Raising a lower bound with T1 and T2 operators, a few at a time: 4 electrons in 5 orbitals of methylborane

Methylborane (CH₅B, SMILES CB). Bond lengths in Å: C–B 1.57; C–H5 1.09. We keep 4 electrons in 5 delocalized RHF/6-31G orbitals, named by their main parts, and freeze the other 12. Filled in the mean field: 1 = σ(C–B) + σ(C–H5), 2 = σ(C–B) − σ(C–H5). Empty: 3 = p(B), 4 = σ*(C–B) + σ*(C–H5), 5 = σ*(C–B) − σ*(C–H5).

Let a_p and b_p remove an up and a down electron from orbital p, and E_pq = a_p†a_q + b_p†b_q. Then H = Σ h_pq E_pq + ½ Σ (pq|rs) (E_pq E_rs − δ_qr E_ps) is defined by these rounded integrals, with h_pq = h_qp and (pq|rs) = (qp|rs) = (rs|pq). Any others are set to zero. That can drop small repulsion integrals, apart from their mean field, which we add to h. With that and the rounding, this H is only a model of the active space. Energies are in millihartree.
h11 = −2253, h22 = −1959, h33 = −1138, h44 = −1225, h55 = −1186, h12 = 8, h13 = 13, h14 = −248, h15 = 16, h23 = −21, h24 = −54, h25 = −143, h34 = −1, h35 = 29, h45 = 65
(11|11) = 597, (11|22) = 516, (11|33) = 334, (11|44) = 526, (11|55) = 507, (22|22) = 517, (22|33) = 328, (22|44) = 472, (22|55) = 509, (33|33) = 478, (33|44) = 363, (33|55) = 308, (44|44) = 504, (44|55) = 470, (55|55) = 543
(12|12) = 127, (13|13) = 13, (14|14) = 105, (15|15) = 50, (23|23) = 17, (24|24) = 56, (25|25) = 112, (34|34) = 24, (35|35) = 14, (45|45) = 87
(11|12) = −8, (11|13) = −5, (11|14) = 98, (11|15) = −4, (11|23) = 14, (11|24) = 21, (11|25) = 31, (11|34) = −2, (11|35) = −13, (11|45) = −29, (22|13) = −11, (22|14) = 53, (22|15) = 5, (22|23) = 4, (22|24) = 19, (22|25) = 51, (22|34) = 7, (22|35) = −8, (22|45) = −12, (33|12) = 76, (33|13) = 12, (33|14) = −20, (33|15) = −41, (33|23) = −11, (33|24) = −63, (33|25) = −17, (33|34) = −9, (33|35) = 15, (33|45) = 75, (44|12) = 25, (44|13) = −3, (44|14) = 78, (44|15) = −13, (44|23) = 6, (44|24) = 2, (44|25) = 27, (44|34) = −3, (44|35) = −5, (44|45) = 4, (55|12) = −36, (55|13) = −14, (55|14) = 55, (55|15) = 18, (55|23) = 9, (55|24) = 38, (55|25) = 56, (55|34) = 7, (55|35) = −12, (55|45) = −42
(12|13) = 12, (12|14) = 6, (12|15) = −31, (12|23) = −15, (12|24) = −44, (12|25) = 22, (12|34) = −7, (12|35) = 13, (12|45) = 93, (13|14) = −2, (13|15) = −7, (13|23) = 10, (13|24) = −7, (13|34) = −15, (13|35) = −8, (13|45) = 10, (14|15) = −17, (14|24) = 14, (14|25) = 73, (14|34) = −2, (14|45) = −4, (15|23) = 6, (15|24) = 43, (15|25) = −26, (15|34) = 7, (15|35) = −8, (15|45) = −35, (23|24) = 9, (23|25) = −6, (23|34) = −16, (23|35) = −13, (23|45) = −14, (24|34) = 5, (24|35) = −11, (24|45) = −47, (25|34) = −3, (25|35) = 5, (25|45) = 22, (34|35) = 12, (34|45) = −6, (35|45) = 14

E₀ is the lowest energy of this finite-basis H for 4 electrons with total spin 0. ⟨H⟩ is linear in the moments γ_pq = ⟨E_pq⟩ and Γ(pq|rs) = ⟨E_pq E_rs⟩ − δ_qr γ_ps, the spin-free one- and two-electron reduced density matrices (RDMs). As H is real, we can take the state to be real, with γ_pq = γ_qp and Γ(pq|rs) = Γ(rs|pq) = Γ(qp|sr). Minimizing ⟨H⟩ over all values of the moments that meet a chosen set of necessary conditions is a semidefinite program, and gives a lower bound (the variational 2-RDM method, or bootstrap).

Our operators are the excitations E_pq, the triplet excitations M_pq = √6 b_p†a_q, the singlet pairs S_pq = b_q a_p + b_p a_q, the triplet pairs T_pq = √6 a_q a_p, the hole pairs S† and T†, and c_p = √2 a_p and c†. The square roots only clear fractions. Averaging a state over all directions of its spin leaves γ and Γ unchanged, so we always do so, for trial states too. Then γ and Γ determine the averages of our operators' products, through ⟨a_p†a_q⟩ = γ_pq/2, ⟨a_p†b_r†b_s a_q⟩ = [2Γ(pq|rs) + Γ(ps|rq)]/6 and ⟨a_p†a_r†a_s a_q⟩ = [Γ(pq|rs) − Γ(ps|rq)]/6, and the same with a and b exchanged.

The N-representability conditions that we impose are:
- Sum rules, two for the number of electrons and one for the total spin: Σ γ_pp = 4, Σ_r Γ(pq|rr) = 3γ_pq and Σ_r Γ(pr|rq) = 0.
- The square O†O has ⟨O†O⟩ ≥ 0 for every real combination O of the operators in a chosen basis, so that their moment matrix ⟨A†B⟩ is positive semidefinite. It has a block for each type of operator, and the constant 1 counts as type E. Complete blocks give the P (S, T), Q (S†, T†) and G (E, M) conditions.

For a cubic operator O, the three-body terms cancel in the anticommutator {O†, O} = O†O + OO†, which we take as its square. So ⟨{O†, O}⟩ ≥ 0 is one more condition on the same moments (Erdahl). Cubic operators in the basis get blocks of their own, with entries ⟨{A†, B}⟩. The blocks Ec and Ma hold the products E_pq c_r (spin 1/2) and M_pq a_r (spin 3/2), and if complete they give the T2 condition. Sc and Ta hold S_pq c_r (spin 1/2) and T_pq a_r (spin 3/2), and give T1. Not all are independent, as S_pq c_r + S_qr c_p + S_rp c_q = 0. As in the T2′ condition, block Ec can also take linear operators L′ and L″, through ⟨(O + L′)†(O + L′) + (O + L″)(O + L″)†⟩ ≥ 0. We still write this as ⟨{O†, O}⟩, counting L′ and L″ among O's terms and marking them, as in c1′ and c1″.

This H is small enough to diagonalize, so we do that first. To make a trial state, we take the main kets of the exact lowest state, and optimize and round their amplitudes. This trial state, which we don't normalize, gives an upper bound. In its kets, pq creates the singlet pair a_p†b_q† + a_q†b_p†, and pp creates a_p†b_p†.
ψ = 1000|11 22⟩ − 66|11 55⟩ − 54|22 44⟩ − 35|11 44⟩ + 30|12 45⟩ − 24|22 55⟩ − 16|11 33⟩ − 16|12 55⟩ − 11|14 25⟩ + 9|22 45⟩ − 8|11 34⟩ + 8|12 33⟩ + 8|12 44⟩ − 8|22 33⟩ + 8|44 55⟩ + 6|11 35⟩ + 5|13 24⟩ + 4|22 35⟩ − 3|15 23⟩ − 2|11 24⟩ − 2|11 25⟩ + |12 35⟩ − |14 22⟩ − |14 33⟩ + |14 55⟩ − |15 34⟩ + |22 34⟩ − |25 33⟩ + |33 44⟩ − |33 45⟩ + |33 55⟩
Its energy is U ≈ −5527.663, and its correlation energy, counted from its first ket, is 28. The orbitals hold 1.99, 1.98, 0.00, 0.01 and 0.02 electrons. By the gap we mean U minus the lower bound, and by a gain or loss a rise or fall of the lower bound. We also use E₀ to judge our progress and decide when to stop.

We start with every linear and quadratic operator in the basis. The bound is then −5528.614.

At each step we look for single operators or small groups that would rule out the current minimizer, and shortlist them, mainly by cheap estimates that use ψ. We try each candidate by solving again, and keep the one that raises the bound most per operator. Those that we show or work through are picked afterwards: the winner, and a sample that favours large gains and violations. Choices are made before rounding, and ties or very near ties are broken arbitrarily. Gains, losses and computed bounds follow from the rounded gaps, so a very small gain or loss shows as zero. Moments, matrix entries, weights and other diagnostics are each rounded from unrounded values, so they can disagree in the last digits, or show as zero when small. Numbers are computed in floating point unless they are called proved. Proved bounds are rounded outwards, and the windows between them come from the printed numbers, as do percentages. By the minimizer we mean the optimal moments, taken near their analytic centre if they aren't unique.

The dual solution is a certificate: it writes ⟨H⟩ as the bound plus nonnegative terms, such as weighted squares. A term's slack is its value in ψ, so the slacks add up to the gap and show where the bound, or ψ, falls short. In a tight certificate, an operator's square can therefore have a large weight only if the operator nearly annihilates ψ. A certificate's split into squares isn't unique, so squares that we quote in different places can come from different splits. In tables, O combines the new operators, and perhaps some already in the basis, so that its square has a negative average at the minimizer.

Step 1. The gap is 0.951. We try 22 candidates, and show 9.
Terms with most slack, taking at most one from each block: the square of E12 + 0.87 E45 − 0.49 E55 + 1.25 + … with weight 171 has 0.40; the square of T24 + 0.85 T15 + 0.35 T14 − 0.14 T23 + … with weight 32 has 0.11; the square of M12 + 0.93 M45 + 0.91 M54 + 0.82 M21 + … with weight 9.1 has 0.10.
add | O | ⟨{O†, O}⟩ | in ψ | gain
E21c2, E41c4, E52c4, E54c2, c1′ | E21c2 + c1′ + 0.9 E54c2 + 0.8 E41c4 − 0.6 E52c4 | −0.0074 | 0.010 | 0.091
M11a5, M12a4 | M11a5 + 0.6 M12a4 | −0.0013 | 0.0031 | 0.030
M11a5, M12a4, M21a4 | M12a4 + M21a4 + 0.8 M11a5 | −0.0072 | 0.0038 | 0.139
M11a5, M12a4, M21a4, M21a5, M22a4 | M21a4 + 0.9 M12a4 + 0.8 M11a5 + 0.8 M22a4 + 0.5 M21a5 | −0.010 | 0.0030 | 0.410
M41a4, M42a5, M51a5, M52a4, M52a5 | M52a4 + 0.9 M51a5 + 0.6 M42a5 − 0.4 M41a4 − 0.4 M52a5 | −0.0077 | 0.0017 | 0.285
M41a5, M42a4 | M42a4 + 0.6 M41a5 | −0.0027 | 0.0011 | 0.121
M51a5, M52a4 | M51a5 + 0.6 M52a4 | −0.0028 | 0.0011 | 0.097
S11c3, S11c4, S12c5, S22c4, S25c1 | S11c4 − S22c4 − 0.6 S12c5 + 0.5 S25c1 − 0.1 S11c3 | −0.0094 | 0.0041 | 0.117
S14c5, S35c2, S44c2, S45c1 | S14c5 − 0.8 S44c2 − 0.8 S45c1 − 0.3 S35c2 | −0.0052 | 0.0051 | 0.082
We keep M11a5, M12a4, M21a4, M21a5 and M22a4. Since M12a4 puts an electron into the nearly full σ(C–B) + σ(C–H5), and its adjoint puts an electron into the nearly full σ(C–B) − σ(C–H5), both nearly annihilate ψ, and its square averages to only 0.046 there. The new certificate has M12a4 in the square of M11a5 + 0.91 M22a4 + 0.73 M21a5 + 0.69 M12a4 + …, with weight 63, and its cross terms with M12a4 supply 87 of the coefficient 186 of Γ(12|54) in ⟨H⟩.

Step 2. The gap is 0.541. We try 52 candidates, and show 9.
Slack in each block or other part of the certificate, leaving out any that rounds to zero: E 0.27, M 0.05, S 0.03, S† 0.02, T 0.04, Ma 0.13.
Terms with most slack: the square of E12 + 0.82 E45 − 0.6 E55 + 1.63 + … with weight 92 has 0.14; the square of M11a5 + 0.96 M22a4 + 0.77 M21a5 + 0.66 M12a4 + … with weight 67 has 0.11.
The minimizer has Γ(12|45) = −0.0071 (−0.0081 in ψ; coefficient 186 in ⟨H⟩, counting every term with this moment) and Γ(24|42) = −0.0094 (−0.0105 in ψ; coefficient 56 in ⟨H⟩). For A = M21a4, B = M12a4, C = M11a5 and D = M41a2,
⟨{A†, A}⟩ = 3γ22 − 2Γ(11|22) + Γ(11|44) − Γ(12|21) − Γ(14|41) − 2Γ(22|44) − Γ(24|42) = 0.0104
⟨{A†, B}⟩ = −3Γ(12|12) = −0.02129, ⟨{B†, B}⟩ = 3γ11 − 2Γ(11|22) − 2Γ(11|44) − Γ(12|21) − Γ(14|41) + Γ(22|44) − Γ(24|42) = 0.0472
⟨{A†, C}⟩ = −2Γ(12|45) − Γ(15|42) = 0.01223, ⟨{B†, C}⟩ = Γ(12|54) − Γ(14|52) = −0.0300, ⟨{C†, C}⟩ = 3γ11 − 3Γ(11|11) − Γ(11|55) − 2Γ(15|51) = 0.0210
⟨{A†, D}⟩ = −3Γ(24|24) = 0.205, ⟨{B†, D}⟩ = 3Γ(14|14) = −0.325, ⟨{C†, D}⟩ = −2Γ(14|25) − Γ(15|24) = 0.238, ⟨{D†, D}⟩ = 3γ44 + Γ(11|22) − 2Γ(11|44) − Γ(12|21) − Γ(14|41) − 2Γ(22|44) − Γ(24|42) = 5.91
So O = A + 0.6B + 0.56C − 0.02D has ⟨{O†, O}⟩ = −0.0014, against 0.0017 in ψ.
Adding M41a2 gains 0.037.
Gains from other candidates: M11a2 → 0.000; M11a3 → 0.024; M21a3 → 0.035; M32a4 → 0.005; M33a4 → 0.033; M33a5 → 0.013; M41a3 → 0.005; M53a5 → 0.011.
We keep M41a2, which takes two electrons from σ(C–B) + σ(C–H5) and σ(C–B) − σ(C–H5) and puts one into σ*(C–B) + σ*(C–H5).

Step 3. The gap is 0.504. We try 48 candidates, and show 8.
(a) The minimizer has Γ(55|55) = 0.0116 (0.0108 in ψ) and Γ(44|55) = 0.0064 (0.0057 in ψ). For A = M54a5, B = M21a5 and C = M22a4,
⟨{A†, A}⟩ = 3γ55 − Γ(44|55) − 2Γ(45|54) − 3Γ(55|55) = 0.00112
⟨{A†, B}⟩ = −Γ(12|54) − 2Γ(14|52) = −0.00757, ⟨{B†, B}⟩ = 3γ22 − 2Γ(11|22) + Γ(11|55) − Γ(12|21) − Γ(15|51) − 2Γ(22|55) − Γ(25|52) = 0.0451
⟨{A†, C}⟩ = Γ(22|55) + 2Γ(25|52) = 0.00439, ⟨{B†, C}⟩ = Γ(12|54) − Γ(14|52) = −0.0299, ⟨{C†, C}⟩ = 3γ22 − 3Γ(22|22) − Γ(22|44) − 2Γ(24|42) = 0.0211
So O = A + 0.4B + 0.3C has ⟨{O†, O}⟩ = −0.00036, against 0.00092 in ψ.
Adding M54a5 gains 0.020.
(b) The minimizer has Γ(12|45) = −0.0071 (−0.0081 in ψ; coefficient 186 in ⟨H⟩) and Γ(24|42) = −0.0097 (−0.0105 in ψ; coefficient 56 in ⟨H⟩). For A = M12a4, B = M21a4, C = M11a5 and D = M21a3,
⟨{A†, A}⟩ = 3γ11 − 2Γ(11|22) − 2Γ(11|44) − Γ(12|21) − Γ(14|41) + Γ(22|44) − Γ(24|42) = 0.04733
⟨{A†, B}⟩ = −3Γ(12|12) = −0.02095, ⟨{B†, B}⟩ = 3γ22 − 2Γ(11|22) + Γ(11|44) − Γ(12|21) − Γ(14|41) − 2Γ(22|44) − Γ(24|42) = 0.01110
⟨{A†, C}⟩ = Γ(12|54) − Γ(14|52) = −0.02987, ⟨{B†, C}⟩ = −2Γ(12|45) − Γ(15|42) = 0.01228, ⟨{C†, C}⟩ = 3γ11 − 3Γ(11|11) − Γ(11|55) − 2Γ(15|51) = 0.02098
⟨{A†, D}⟩ = 0, ⟨{B†, D}⟩ = Γ(11|34) − Γ(13|41) − 2Γ(22|34) − Γ(23|42) = 0.00447, ⟨{C†, D}⟩ = −2Γ(12|35) − Γ(15|32) = 0.0039, ⟨{D†, D}⟩ = 3γ22 − 2Γ(11|22) + Γ(11|33) − Γ(12|21) − Γ(13|31) − 2Γ(22|33) − Γ(23|32) = 0.0228
So O = A + B + 0.8C − 0.34D has ⟨{O†, O}⟩ = −0.00071, against 0.0032 in ψ.
Adding M21a3 gains 0.043.
Gains from other candidates: M11a2 → 0.001; M12a5 → 0.003; M22a3 → 0.017; M31a2 → 0.026; M33a4 → 0.035; M51a5 and M52a4 → 0.021.
We keep M21a3, which takes two electrons from σ(C–B) + σ(C–H5) and p(B) and puts one into σ(C–B) − σ(C–H5). Since M21a3 takes an electron from the nearly empty p(B), and its adjoint puts an electron into the nearly full σ(C–B) + σ(C–H5), both nearly annihilate ψ, and its square averages to only 0.025 there. The new certificate has M21a3 in the square of M11a5 + 0.78 M12a4 + 0.73 M21a4 + 0.33 M21a5 − 0.17 M21a3 + …, with weight 48, and its cross terms with M21a3 supply −5.4 of the coefficient −26 of Γ(11|35) in ⟨H⟩.

Step 4. The gap is 0.461. We try 48 candidates, and show 10.
(a) The minimizer has Γ(55|55) = 0.0116 (0.0108 in ψ) and Γ(44|55) = 0.0066 (0.0057 in ψ). For A = M54a5, B = M21a5 and C = M22a4,
⟨{A†, A}⟩ = 3γ55 − Γ(44|55) − 2Γ(45|54) − 3Γ(55|55) = 0.00095
⟨{A†, B}⟩ = −Γ(12|54) − 2Γ(14|52) = −0.00758, ⟨{B†, B}⟩ = 3γ22 − 2Γ(11|22) + Γ(11|55) − Γ(12|21) − Γ(15|51) − 2Γ(22|55) − Γ(25|52) = 0.0448
⟨{A†, C}⟩ = Γ(22|55) + 2Γ(25|52) = 0.0044, ⟨{B†, C}⟩ = Γ(12|54) − Γ(14|52) = −0.0297, ⟨{C†, C}⟩ = 3γ22 − 3Γ(22|22) − Γ(22|44) − 2Γ(24|42) = 0.0209
So O = A + 0.4B + 0.3C has ⟨{O†, O}⟩ = −0.00055, against 0.00092 in ψ.
Adding M54a5 gains 0.023.
(b) The minimizer has Γ(24|42) = −0.0098 (−0.0105 in ψ; coefficient 56 in ⟨H⟩). For A = M22a4, B = M21a5, C = M33a4 and D = M11a5,
⟨{A†, A}⟩ = 3γ22 − 3Γ(22|22) − Γ(22|44) − 2Γ(24|42) = 0.02090
⟨{A†, B}⟩ = Γ(12|54) − Γ(14|52) = −0.02973, ⟨{B†, B}⟩ = 3γ22 − 2Γ(11|22) + Γ(11|55) − Γ(12|21) − Γ(15|51) − 2Γ(22|55) − Γ(25|52) = 0.04481
⟨{A†, C}⟩ = −Γ(22|33) − 2Γ(23|32) = −0.00189, ⟨{B†, C}⟩ = 0, ⟨{C†, C}⟩ = 3γ33 − 3Γ(33|33) − Γ(33|44) − 2Γ(34|43) = 0.0039
⟨{A†, D}⟩ = 0, ⟨{B†, D}⟩ = 3γ12 − 3Γ(11|12) − 2Γ(12|55) − Γ(15|52) = −0.0065, ⟨{C†, D}⟩ = 0, ⟨{D†, D}⟩ = 3γ11 − 3Γ(11|11) − Γ(11|55) − 2Γ(15|51) = 0.021
So O = A + 0.7B + 0.4C + 0.2D has ⟨{O†, O}⟩ = −0.00063, against 0.0011 in ψ.
Adding M33a4 gains 0.044.
Gains from other candidates: M12a5 → 0.004; M13a4 → 0.005; M13a5 → 0.005; M22a5 → 0.036; M23a5 → 0.004; M31a2 → 0.019; M42a3 → 0.008; M51a2 → 0.017.
We keep M33a4, which takes two electrons from p(B) and σ*(C–B) + σ*(C–H5) and puts one into p(B).

Step 5. The gap is 0.417. We try 48 candidates.
As a check, we then solve for each operator not yet in block Ma, with these gains: M11a2 → 0.000; M11a3 → 0.016; M11a4 → 0.010; M12a3 → 0.005; M12a5 → 0.001; M13a4 → 0.001; M13a5 → 0.002; M14a5 → 0.000; M21a2 → 0.001; M22a3 → 0.011; M22a5 → 0.033; M23a4 → 0.004; M23a5 → 0.003; M24a5 → 0.001; M31a2 → 0.021; M31a3 → 0.001; M31a4 → 0.000; M31a5 → 0.001; M32a3 → 0.000; M32a4 → 0.005; M32a5 → 0.002; M33a5 → 0.007; M34a5 → 0.007; M41a3 → 0.001; M41a4 → 0.001; M41a5 → 0.001; M42a3 → 0.004; M42a4 → 0.001; M42a5 → 0.001; M43a4 → 0.005; M43a5 → 0.022; M44a5 → 0.024; M51a2 → 0.018; M51a3 → 0.003; M51a4 → 0.001; M51a5 → 0.000; M52a3 → 0.002; M52a4 → 0.000; M52a5 → 0.002; M53a4 → 0.021; M53a5 → 0.011; M54a5 → 0.010.
The best of these is also the best of our candidates. We keep M22a5, which takes two electrons from σ(C–B) − σ(C–H5) and σ*(C–B) − σ*(C–H5) and puts one into σ(C–B) − σ(C–H5). The new certificate has M22a5 in the square of M22a4 + 0.78 M21a5 + 0.54 M11a5 − 0.3 M22a5 + …, with weight 85, and its cross terms with M22a5 supply 54 of the coefficient 127 of Γ(12|21) in ⟨H⟩.

Step 6. The gap is 0.384. We try 43 candidates, and show 10.
(a) For A = M11a4, B = M22a4, C = M21a4 and D = M12a4,
⟨{A†, A}⟩ = 3γ11 − 3Γ(11|11) − Γ(11|44) − 2Γ(14|41) = 0.01342
⟨{A†, B}⟩ = −Γ(11|22) − 2Γ(12|21) = −0.01668, ⟨{B†, B}⟩ = 3γ22 − 3Γ(22|22) − Γ(22|44) − 2Γ(24|42) = 0.02137
⟨{A†, C}⟩ = 3γ12 − 3Γ(11|12) − 2Γ(12|44) − Γ(14|42) = 0.00399, ⟨{B†, C}⟩ = −3Γ(12|22) + Γ(12|44) − Γ(14|42) = −0.00534, ⟨{C†, C}⟩ = 3γ22 − 2Γ(11|22) + Γ(11|44) − Γ(12|21) − Γ(14|41) − 2Γ(22|44) − Γ(24|42) = 0.0094
⟨{A†, D}⟩ = −3Γ(11|12) + Γ(12|44) − Γ(14|42) = −0.00735, ⟨{B†, D}⟩ = 3γ12 − 3Γ(12|22) − 2Γ(12|44) − Γ(14|42) = 0.00600, ⟨{C†, D}⟩ = −3Γ(12|12) = −0.0187, ⟨{D†, D}⟩ = 3γ11 − 2Γ(11|22) − 2Γ(11|44) − Γ(12|21) − Γ(14|41) + Γ(22|44) − Γ(24|42) = 0.0476
So O = A + 0.8B + 0.6C + 0.3D has ⟨{O†, O}⟩ = −0.00052, against 0.00060 in ψ.
Adding M11a4 gains 0.031.
(b) The minimizer has Γ(11|44) = 0.0097 (0.0108 in ψ) and Γ(11|45) = −0.0009 (−0.0013 in ψ; coefficient −58 in ⟨H⟩). For A = S14c2, B = S15c2 and C = S11c5,
⟨{A†, A}⟩ = 4 − 2γ11 − 2γ22 − 2γ44 + Γ(11|22) + 2Γ(11|44) + 2Γ(14|41) + Γ(22|44) = 0.0106
⟨{A†, B}⟩ = −2γ45 + 2Γ(11|45) + 2Γ(14|51) + Γ(22|45) = −0.0005, ⟨{B†, B}⟩ = 4 − 2γ11 − 2γ22 − 2γ55 + Γ(11|22) + 2Γ(11|55) + 2Γ(15|51) + Γ(22|55) = 0.0027
⟨{A†, C}⟩ = 2Γ(14|52) = 0.0249, ⟨{B†, C}⟩ = 2γ12 − 2Γ(11|12) + 2Γ(15|52) = −0.0060, ⟨{C†, C}⟩ = 8 − 8γ11 − 4γ55 + 4Γ(11|11) + 4Γ(11|55) = 0.0616
So O = A − 0.7B − 0.5C has ⟨{O†, O}⟩ = −0.0011, against 0.00064 in ψ.
Adding S11c5, S14c2 and S15c2 gains 0.017, though none of them helps alone.
Gains from other candidates: M11a3 → 0.016; M21a2 → 0.001; M22a3 → 0.008; M32a4 → 0.006; M33a5 → 0.005; M51a2 → 0.018; M53a4 → 0.021; M54a5 → 0.031.
We keep M11a4, which takes two electrons from σ(C–B) + σ(C–H5) and σ*(C–B) + σ*(C–H5) and puts one into σ(C–B) + σ(C–H5). The new certificate has M11a4 in the square of M21a4 + 0.96 M22a4 + 0.66 M11a4 + 0.62 M11a5 + …, with weight 34, and its cross terms with M11a4 supply −28 of the coefficient −58 of Γ(11|45) in ⟨H⟩.

Step 7. The gap is 0.353. We try 45 candidates, and show 6.
Slack by part: E 0.151, M 0.020, S 0.026, S† 0.027, T 0.042, Ma 0.087.
add | O | ⟨{O†, O}⟩ | in ψ | gain
M21a2 | M21a4 + 0.7 M11a4 + 0.5 M21a2 − 0.46 M21a5 + 0.4 M12a4 − 0.02 M41a2 | −0.00027 | 0.0019 | 0.003
M24a5 | M22a4 + 0.8 M21a5 − 0.43 M22a5 + 0.36 M11a5 + 0.3 M12a4 + 0.007 M24a5 | −0.000057 | 0.0011 | 0.010
M31a2 | M21a4 + 0.3 M12a4 − 0.1 M21a3 − 0.1 M21a5 − 0.016 M41a2 − 0.01 M31a2 | −0.00036 | 0.00055 | 0.007
M33a5 | M11a4 + M21a4 + 0.9 M22a5 − 0.74 M21a5 + 0.4 M33a5 − 0.014 M41a2 | −0.00012 | 0.0017 | 0.003
M41a5, M42a4, M52a4 | M42a4 + 0.62 M22a5 + 0.6 M41a5 − 0.33 M12a4 − 0.1 M21a5 + 0.08 M52a4 | −0.00019 | 0.0013 | 0.008
M43a5 | (no short one found with round coefficients and a sizeable violation) | – | – | 0.022
We keep M43a5, which takes two electrons from p(B) and σ*(C–B) − σ*(C–H5) and puts one into σ*(C–B) + σ*(C–H5).

Step 8. The gap is 0.331. We try 44 candidates, and show 5.
Terms with most slack: the square of E24 + 0.89 E15 − 0.42 E25 − 0.89 + … with weight 183 has 0.07; the square of M22a4 + 0.73 M21a5 + 0.6 M11a5 + 0.49 M12a4 + … with weight 98 has 0.05.
add | O | ⟨{O†, O}⟩ | in ψ | gain
M11a3 | (no short one found with round coefficients and a sizeable violation) | – | – | 0.014
M21a2 | M21a4 + 0.7 M11a4 + 0.6 M21a2 − 0.5 M21a5 + 0.4 M12a4 − 0.02 M41a2 | −0.00027 | 0.0022 | 0.003
M31a2 | M21a4 + 0.3 M12a4 − 0.1 M21a3 − 0.1 M21a5 − 0.016 M41a2 − 0.01 M31a2 | −0.00037 | 0.00055 | 0.007
M44a5 | M11a4 + M22a5 + 0.9 M21a4 − 0.75 M21a5 − 0.6 M44a5 − 0.014 M41a2 | −0.00014 | 0.0017 | 0.003
M51a2 | M21a4 + 0.9 M11a4 − 0.8 M21a5 + 0.8 M22a5 − 0.02 M41a2 + 0.016 M51a2 | −0.00044 | 0.0016 | 0.012
We keep M11a3, which takes two electrons from σ(C–B) + σ(C–H5) and p(B) and puts one into σ(C–B) + σ(C–H5).

Step 9. The gap is 0.317. We try 42 candidates, and show 4.
add | O | ⟨{O†, O}⟩ | in ψ | gain
M21a2 | M11a4 + M21a4 + 0.9 M22a5 − 0.8 M21a5 + 0.6 M21a2 − 0.02 M41a2 | −0.00054 | 0.0025 | 0.004
M22a3 | M22a4 + 0.8 M21a5 − 0.8 M22a5 − 0.6 M11a3 − 0.53 M22a3 + 0.23 M12a4 | −0.00020 | 0.00094 | 0.003
M31a2 | M21a4 + 0.3 M12a4 − 0.1 M21a3 − 0.1 M21a5 − 0.016 M41a2 − 0.01 M31a2 | −0.00044 | 0.00055 | 0.011
M51a2 | M21a4 + 0.9 M11a4 − 0.8 M21a5 + 0.8 M22a5 − 0.02 M41a2 + 0.017 M51a2 | −0.00044 | 0.0016 | 0.012
We keep M51a2, which takes two electrons from σ(C–B) + σ(C–H5) and σ(C–B) − σ(C–H5) and puts one into σ*(C–B) − σ*(C–H5).

Step 10. The gap is 0.305. We try 41 candidates, and show 3.
add | O | ⟨{O†, O}⟩ | in ψ | gain
M21a2 | M11a4 + M21a4 + 0.9 M22a5 − 0.8 M21a5 + 0.7 M21a2 − 0.015 M41a2 | −0.00032 | 0.0027 | 0.003
M31a2 | M21a4 + 0.26 M12a4 − 0.2 M21a5 − 0.02 M41a2 − 0.01 M31a2 + 0.01 M51a2 | −0.00033 | 0.00052 | 0.017
M41a5, M42a4 | M42a4 + 0.7 M22a5 + 0.63 M41a5 − 0.3 M12a4 + 0.18 M22a4 + 0.01 M41a2 | −0.00012 | 0.0017 | 0.003
We keep M31a2, which takes two electrons from σ(C–B) + σ(C–H5) and σ(C–B) − σ(C–H5) and puts one into p(B).

Step 11. The gap is 0.288. We try 40 candidates, and show 3.
add | O | ⟨{O†, O}⟩ | in ψ | gain
M21a2 | M11a4 − 0.65 M21a5 + 0.6 M21a2 + 0.6 M22a5 + 0.3 M21a4 + 0.1 M21a3 | −0.00011 | 0.0014 | 0.002
M21a2, M41a4 | M21a2 + 0.7 M11a4 + 0.4 M21a4 − 0.4 M21a5 − 0.4 M41a4 + 0.3 M12a4 | −0.00080 | 0.0018 | 0.009
M53a5 | (no short one found with round coefficients and a sizeable violation) | – | – | 0.011
We keep M53a5, which takes two electrons from p(B) and σ*(C–B) − σ*(C–H5) and puts one into σ*(C–B) − σ*(C–H5).

Steps 12 and 13, showing only what we keep:
step | gap | add | O | ⟨{O†, O}⟩ | in ψ | gain
12 | 0.277 | M24a5 | (no short one found with round coefficients and a sizeable violation) | – | – | 0.010
13 | 0.267 | M33a5 | (no short one found with round coefficients and a sizeable violation) | – | – | 0.015

Step 14. The gap is 0.252. We try 46 candidates, and show 6.
Gains from some candidates: M11a2 → 0.000; M21a2 → 0.002; M32a4 → 0.004; M51a4 → 0.000; M51a5 → 0.001; M53a4 → 0.005.
A larger group can help where its members can't. So when progress is slow, we may also add many of a block's operators at once, and repeatedly drop those that the certificate needs least. Of the groups along the way that are small enough for one step (never over 14) and keep over 15% of the gain that the pruning starts with, we take the one that gains most per operator. Blocks that are hardly violated or lack fewer than four operators are left out. A dash means that the operators added gain too little to be worth pruning, or that pruning left no such group. In block Ec the pruning starts from only 64 of the missing operators.
block | lowest eigenvalue if complete | missing operators | gain from all | group left by pruning | its gain | per operator
Ec | −0.0020 | 135 | 0.219 | – | – | –
Ma | −0.0019 | 33 | 0.175 | M11a2, M12a5, M14a5, M21a2, M23a5, M31a5, M32a4, M41a4, M41a5, M42a5, M51a4, M52a3, M52a5, M53a4 | 0.093 | 0.0066
Sc | −0.0023 | 50 | 0.153 | S11c5, S12c4, S22c3, S22c4, S22c5, S33c4, S33c5 | 0.025 | 0.0036
We keep M11a2, M12a5, M14a5, M21a2, M23a5, M31a5, M32a4, M41a4, M41a5, M42a5, M51a4, M52a3, M52a5 and M53a4.

At step 9 we also tried adding many operators at once and pruning them, but got no better small group. With 31 operators added, the bound is −5527.822 and the gap is 0.159. We stop here to keep the program small.

Gains from completing one block: Ec → 0.126; Ma → 0.082; Sc → 0.067; Ta → 0.000.
Completing every cubic block would leave a gap of 0.033.

To see which of the first 13 choices still matter, we take each out of the final basis in turn:
operators | gain when added | loss if removed now
M11a5, M12a4, M21a4, M21a5, M22a4 | 0.410 | 0.420
M41a2 | 0.037 | 0.024
M21a3 | 0.043 | 0.052
M33a4 | 0.044 | 0.054
M22a5 | 0.033 | 0.020
M11a4 | 0.031 | 0.029
M43a5 | 0.022 | 0.013
M11a3 | 0.014 | 0.021
M51a2 | 0.012 | 0.015
M31a2 | 0.017 | 0.022
M53a5 | 0.011 | 0.016
M24a5 | 0.010 | 0.009
M33a5 | 0.015 | 0.016

A cheaper search takes the candidate with the highest score per operator at each step, without trying the others. Let −v be the lowest eigenvalue that the candidate's block would have at the minimizer, and s the average in ψ of that eigenvector's square. To offset the factors √6, we divide the violations in blocks Ma and Ta by 1.5 before comparing them. From the same start, each score picks up to 13 operators, and stops sooner if it finds no candidate that fits. These are its picks, and the gap after each:
By the violation v: S11c4, S12c5 and S22c4 → 0.918; S25c1 → 0.859; S22c5 → 0.806; S11c5 and S12c4 → 0.760; S33c4 → 0.615; S14c2 → 0.504; S23c1 → 0.487; S44c5 → 0.408; S34c5 → 0.359; S33c5 → 0.327.
By the relative violation v/(v + s): M51a5 and M52a4 → 0.854; M31a3 → 0.779; M52a5 → 0.730; M11a2 → 0.706; M42a5 → 0.580; M41a5 → 0.534; M51a4 → 0.513; M32a5 → 0.459; M32a3 → 0.382; M41a4 → 0.362; M23a5 → 0.351; M42a3 → 0.327.
By their product v²/(v + s): S11c4, S12c5 and S22c4 → 0.918; S11c5 and S14c2 → 0.785; S22c5 → 0.759; S25c1 → 0.713; S12c4 → 0.673; S33c4 → 0.504; S23c1 → 0.487; S44c5 → 0.408; S34c5 → 0.359; S33c5 → 0.327.
The search above, which also tried larger groups, left 0.305 after 13 operators.

The sum-of-squares certificate for the conditions that we chose, rounded to rational numbers and verified in exact arithmetic, proves E₀ ≥ −5527.822. These are some of its main squares:
weight | operator | slack
320 | E14 + 0.57 E25 + 0.26 E24 − 0.52 + … | 0.032
154 | M22a4 + 0.67 M33a4 + 0.6 M11a4 + 0.55 M11a5 + … | 0.012
87 | M51a4 + 0.66 M41a4 + 0.38 M41a5 + 0.38 M21a2 + … | 0.008
61 | M11a4 + 0.84 M22a5 + 0.57 M33a4 − 0.54 M21a5 + … | 0.017
28 | M52a5 + 0.58 M21a2 + 0.56 M42a5 − 0.54 M41a5 + … | 0.012
20 | M21a4 + 0.79 M33a5 + 0.71 M11a5 + 0.53 M12a4 + … | 0.003

With the trial state, we have proved −5527.822 ≤ E₀ ≤ −5527.662, a window of 0.160, or 0.57% of ψ's correlation energy. Our earlier diagonalization gave E₀ ≈ −5527.693, so the lower bound is off by 0.129 and the upper by 0.031.